Seven quantum particles joined as a network of 9 bonds: bounds from springs

Seven distinguishable particles of mass 1 move in the three-dimensional continuum at zero total momentum. They are bonded along 12, 14, 15, 23, 34, 35, 45, 47, 56, and H = Σpᵢ²/2mᵢ + Σ_bonds v(r), with ħ = 1. Bound the ground-state energy E for v = ln r and v = r⁶.

Bounds are rounded outwards (lower ones down, upper ones up), and the constants in their formulas in the safe direction. Percentages come from the printed numbers.

If the kinetic energy is at least Σap², with each p conjugate to its bond, then E is at least the sum of the lowest levels e(a) of ap² + v. The naive split divides each particle's 1/2m equally among its bonds. Any springs kr²/2 on the bonds give a split that wastes nothing: if their ground state has ⟨r²⟩ = (3/2)D on a bond, then a = kD²/2 and p = Σₗ⟨rₗ·r⟩pₗ/⟨r²⟩ (optimized Hall–Post). In the tables D, a and e are rounded down in turn, and sums count each bond of a row. For k = 1 the normal modes' z = ω² solve (z − 1)(z − 3)(z² − 6z + 4)(z² − 8z + 14) = 0, and are 0.764, 1, 2.59, 3, 5.24, 5.41, so Σω = ΣD ≈ 9.83.
bonds | naive a | D | a
12, 23 | 1/6 + 1/4 = 5/12 | 1.13068 | 0.63921
14, 15, 34, 35 | 1/6 + 1/8 = 7/24 | 1.00306 | 0.50306
45 | 1/8 + 1/8 = 1/4 | 0.94868 | 0.44999
47, 56 | 1/8 + 1/2 = 5/8 | 1.30345 | 0.84949

For v = ln r, scaling gives e(a) ≥ 1.04433 + (ln a)/2. The best springs obey k ∝ 1/D, solved by iteration (0.06 s) and rounded.
bond | naive e | e at k = 1 | tuned k | D | a | e
12 (×2) | 0.6065 | 0.8205 | 0.78 | 1.2591 | 0.6182 | 0.8038
14 (×4) | 0.4282 | 0.7008 | 0.93 | 1.0518 | 0.5144 | 0.7119
45 | 0.3511 | 0.6450 | 1 | 0.9799 | 0.4801 | 0.6774
47 (×2) | 0.8093 | 0.9627 | 0.59 | 1.6667 | 0.8194 | 0.9447
Summing over bonds gives E ≥ 4.8955 (naive), 7.0146 (k = 1) and 7.0220 (tuned k). Parabolas α + 0.462 kr²/2 that touch v lie above it, so envelope theory gives Σα + (3/2)Σω ≤ −0.1039 + 13.2360 × √0.462, and E ≤ 8.8927. A Gaussian with variances sD has ⟨H⟩ ≤ 3.3090/s + 4.5 ln s + 4.1158, so E ≤ 7.2324 at s = 0.735. Write it as exp(−ρ²/4s). Any function of this hyperradius ρ sees at most −0.73534∇² + 9 ln ρ − 8.6362 in 18 dimensions, the operator that reproduces those terms, so E ≤ 7.1910.
Thus 7.0220 ≤ E ≤ 7.1910. Relative to ⟨T⟩ = 4.5, the three splits fall short by 51%, 3.9% and 3.8%, and the envelope misses by 38%. Tuning the springs closes 4% of the gap left at k = 1.

For v = r⁶, scaling gives e(a) ≥ 4.33859 a^(3/4). The best springs obey k ∝ D², solved by iteration (0.06 s) and rounded.
bond | naive e | e at k = 1 | tuned k | D | a | e
12 (×2) | 2.250 | 3.1015 | 0.87 | 1.22918 | 0.65723 | 3.1669
14 (×4) | 1.721 | 2.5915 | 0.75 | 1.14751 | 0.49379 | 2.5556
45 | 1.533 | 2.3836 | 0.7 | 1.10147 | 0.42463 | 2.2822
47 (×2) | 3.049 | 3.8389 | 1 | 1.31784 | 0.86835 | 3.9027
Summing over bonds gives E ≥ 19.015 (naive), 26.6304 (k = 1) and 26.6438 (tuned k). Parabolas α + 4.85 kr²/2 that touch v lie below it, so envelope theory gives Σα + (3/2)Σω ≥ −9.894 + 13.482 × √4.85, and E ≥ 19.797. A Gaussian with variances sD has ⟨H⟩ ≤ 3.3706/s + 1645.6 s³, so E ≤ 27.803 at s = 0.162. Functions of its hyperradius see at most −0.74903∇² + 0.20778 ρ⁶ in 18 dimensions, so E ≤ 27.467.
Thus 26.6438 ≤ E ≤ 27.467. Relative to the best upper bound, the three splits fall short by 31%, 3.0% and 3.0%, and the envelope misses by 28%. Tuning the springs closes 2% of the gap left at k = 1.